One electron on the bare nuclei of C₂H₂F₃OP (SMILES O=C(P)C(F)(F)F)

The 9 nuclei of C₂H₂F₃OP are fixed by this idealized Z-matrix, in bohr and degrees:
O1
C2 O1 2.3
P3 C2 3.5 O1 114
C4 C2 2.85 O1 127 P3 180
F5 C4 2.55 C2 112 O1 115
F6 C4 2.6 C2 112 O1 −125
F7 C4 2.55 C2 113 O1 −5
H8 P3 2.65 C2 97 O1 20
H9 P3 2.65 C2 97 O1 120
One nonrelativistic electron in ℝ³ has H = −½Δ − Σ Zᵢ/rᵢ in atomic units. We enclose the deepest levels of this ion, C₂H₂F₃OP⁶³⁺.

Bounds are rounded outwards (lower ones down, upper ones up). Percentages come from the printed numbers.

Near a nucleus Z, the other 8 attract by Φ + U₁ + U₂ + …, where the multipole Uₗ has the angular mean square (Mₗrˡ)²/(2l+1), so M₁ is the field. Its 1s level should be near e = −Z²/2 − Φ. Distances are shown rounded, but all sums use them unrounded.
O1: Φ = 6/2.3 + 15/4.91 + 6/4.62 + 9/6.29 + 9/6.43 + 9/5.26 + 1/4.86 + 1/6.29 ≈ 11.871, so e ≈ −43.871. The fields, 1.1 from C2, 0.62 from P3, 0.33 from F7, 0.28 from C4 and 4 more, combine to M₁ = 2.45; M₂ = 0.625 and M₃ = 0.218.
P3: Φ = 8/4.91 + 6/3.5 + 6/5.48 + 9/6.25 + 9/6.10 + 9/7.74 + 2×1/2.65 ≈ 9.271, so e ≈ −121.771. The fields, 0.49 from C2, 0.33 from O1, 0.24 from F6, 0.23 from F5 and 4 more, combine to M₁ = 1.43; M₂ = 0.211 and M₃ = 0.065.
F5: Φ = 8/6.29 + 6/4.48 + 15/6.25 + 6/2.55 + 9/4.14 + 9/4.08 + 1/8.47 + 1/6.98 ≈ 12.006, so e ≈ −52.506. The fields, 0.92 from C4, 0.54 from F7, 0.53 from F6, 0.38 from P3 and 4 more, combine to M₁ = 2.40; M₂ = 0.518 and M₃ = 0.145.
F6: Φ = 8/6.43 + 6/4.52 + 15/6.10 + 6/2.6 + 9/4.14 + 9/4.12 + 1/7.95 + 1/5.23 ≈ 12.015, so e ≈ −52.515. The fields, 0.89 from C4, 0.53 from F7, 0.53 from F5, 0.40 from P3 and 4 more, combine to M₁ = 2.34; M₂ = 0.493 and M₃ = 0.136.
F7: Φ = 8/5.26 + 6/4.51 + 15/7.74 + 6/2.55 + 9/4.08 + 9/4.12 + 1/9.08 + 1/8.06 ≈ 11.767, so e ≈ −52.267. The fields, 0.92 from C4, 0.54 from F5, 0.53 from F6, 0.30 from C2 and 4 more, combine to M₁ = 2.42; M₂ = 0.532 and M₃ = 0.148.

Cutting space into disjoint balls and their exterior, with Neumann conditions, lowers every level. For a nucleus alone in a ball of radius d, the slopes of hydrogen's regular s and p solutions at Zd give floors, in units of Z²: P (d = 1) has its first two levels above −0.501×225 and −0.126×225; F (d = 1) has its first two levels above −0.501×81 and −0.149×81; O (d = 0.7) has its first two levels above −0.503×64 and −0.181×64; C (d = 0.7) has no level under −0.522×36; H (d = 0.6) has no level under −2.557. In C4's ball the others attract by at most Σ Z/(distance − 0.7) ≈ 8/3.92 + 6/2.15 + 15/4.78 + 2×9/1.85 + 9/1.9 + 1/6.55 + 1/5.10, which rounds up to 22.8. The exterior's potential is harmonic, so it is lowest on some ball's surface. For each ball, here are that attraction, the floors under its first two levels, and the floor under the potential on its surface.
ball | others | first | second | surface
O1 | 14.5 | −46.7 | −26.1 | −26.0
C2 | 20.8 | −39.6 | – | −29.4
P3 | 11.9 | −124.7 | −40.3 | −26.9
C4 | 22.8 | −41.6 | – | −31.4
F5, F6 | 16.1 | −56.7 | −28.2 | −25.1
F7 | 15.8 | −56.4 | −27.9 | −24.8
H9 (the worst H) | 16.3 | −18.9 | – | −18.0
So at most 5 levels lie under ρ = −41.6, set by C4's first level, and the ground energy is at least −124.7, against −2048 for the united atom. The balls tried give no ρ a full hartree above the 1s levels of C, so those aren't enclosed.

With that count, Temple's lower bound lies about σ²/(−41.6 − e) under the energy of a trial function with variance σ². A plain 1s has σ² ≈ M₁²/Z² + 9M₂²/2Z⁴ + 45M₃²/Z⁶. The factor 1 + Σ Uₗ(1/(lZ²) + r/((l+1)Z)), over l ≤ L, cancels those multipoles and gains about 9M₁²/4Z⁴ + 15M₂²/2Z⁶ + 525M₃²/8Z⁸.
O1: σ² ≈ 2.45²/64 + 0.625²/910 + 0.218²/5825 ≈ 0.094, and with every remainder bounded it is at most 0.095, costing 0.095/2.27 = 0.042. Polarizing gains 0.0033 + 1.1×10⁻⁵ + 1.9×10⁻⁷, and leaves σ² ≤ 0.00077, 9.8×10⁻⁵, 8.5×10⁻⁵ for L = 1, 2, 3.
P3: σ² ≈ 1.43²/225 + 0.211²/11250 + 0.065²/253125 ≈ 0.0091, and with every remainder bounded it is at most 0.0092, costing 0.0092/80.2 = 0.00011. Polarizing gains 9.1×10⁻⁵ + 2.9×10⁻⁸ + 1.1×10⁻¹⁰, and leaves σ² ≤ 4.7×10⁻⁶, 7.9×10⁻⁸, 6.1×10⁻⁸ for L = 1, 2, 3.
F5: σ² ≈ 2.40²/81 + 0.518²/1458 + 0.145²/11810 ≈ 0.071, and with every remainder bounded it is at most 0.072, costing 0.072/10.9 = 0.0066. Polarizing gains 0.0020 + 3.8×10⁻⁶ + 3.2×10⁻⁸, and leaves σ² ≤ 0.00031, 3.2×10⁻⁵, 2.9×10⁻⁵ for L = 1, 2, 3.
F6: σ² ≈ 2.34²/81 + 0.493²/1458 + 0.136²/11810 ≈ 0.068, and with every remainder bounded it is at most 0.068, costing 0.068/10.9 = 0.0062. Polarizing gains 0.0019 + 3.4×10⁻⁶ + 2.8×10⁻⁸, and leaves σ² ≤ 0.00028, 2.9×10⁻⁵, 2.7×10⁻⁵ for L = 1, 2, 3.
F7: σ² ≈ 2.42²/81 + 0.532²/1458 + 0.148²/11810 ≈ 0.072, and with every remainder bounded it is at most 0.073, costing 0.073/10.7 = 0.0068. Polarizing gains 0.0020 + 4.0×10⁻⁶ + 3.3×10⁻⁸, and leaves σ² ≤ 0.00033, 3.3×10⁻⁵, 3.0×10⁻⁵ for L = 1, 2, 3.

Lehmann's method treats the 5 functions together: if (H−λ)(H−ρ) is negative on the span of m of them, m levels lie between λ and ρ. Terms between sites are bounded by Cauchy–Schwarz. This and Ritz's upper bounds take 0.6 s of interval arithmetic. The table has each level's enclosure without polarization, its widths before rounding as L grows, and the best enclosure.
level | near | L=0 | widths at L=1, 2, 3 | best | width/Φ
1 | P3 | [−121.77108, −121.77096] | 6×10⁻⁸, 9×10⁻¹⁰, 7×10⁻¹⁰ | [−121.771052218, −121.771052216] | 2×10⁻⁸%
2 | F6 | [−52.5217, −52.5154] | 3×10⁻⁵, 2×10⁻⁶, 2×10⁻⁶ | [−52.517348, −52.517345] | 2×10⁻⁵%
3 | F5 | [−52.5122, −52.5056] | 3×10⁻⁵, 3×10⁻⁶, 2×10⁻⁶ | [−52.507614, −52.507611] | 2×10⁻⁵%
4 | F7 | [−52.2743, −52.2674] | 3×10⁻⁵, 3×10⁻⁶, 2×10⁻⁶ | [−52.269500, −52.269497] | 3×10⁻⁵%
5 | O1 | [−43.913, −43.871] | 0.0003, 4×10⁻⁵, 3×10⁻⁵ | [−43.87453, −43.87449] | 0.0003%

The F levels spread over at least 0.247, from F6 up to F7. To more digits O1's e is in [−43.8711812, −43.8711811], so level 5 lies between 0.00330 and 0.00335 below it. The balls' −124.7 was 2.4% too low.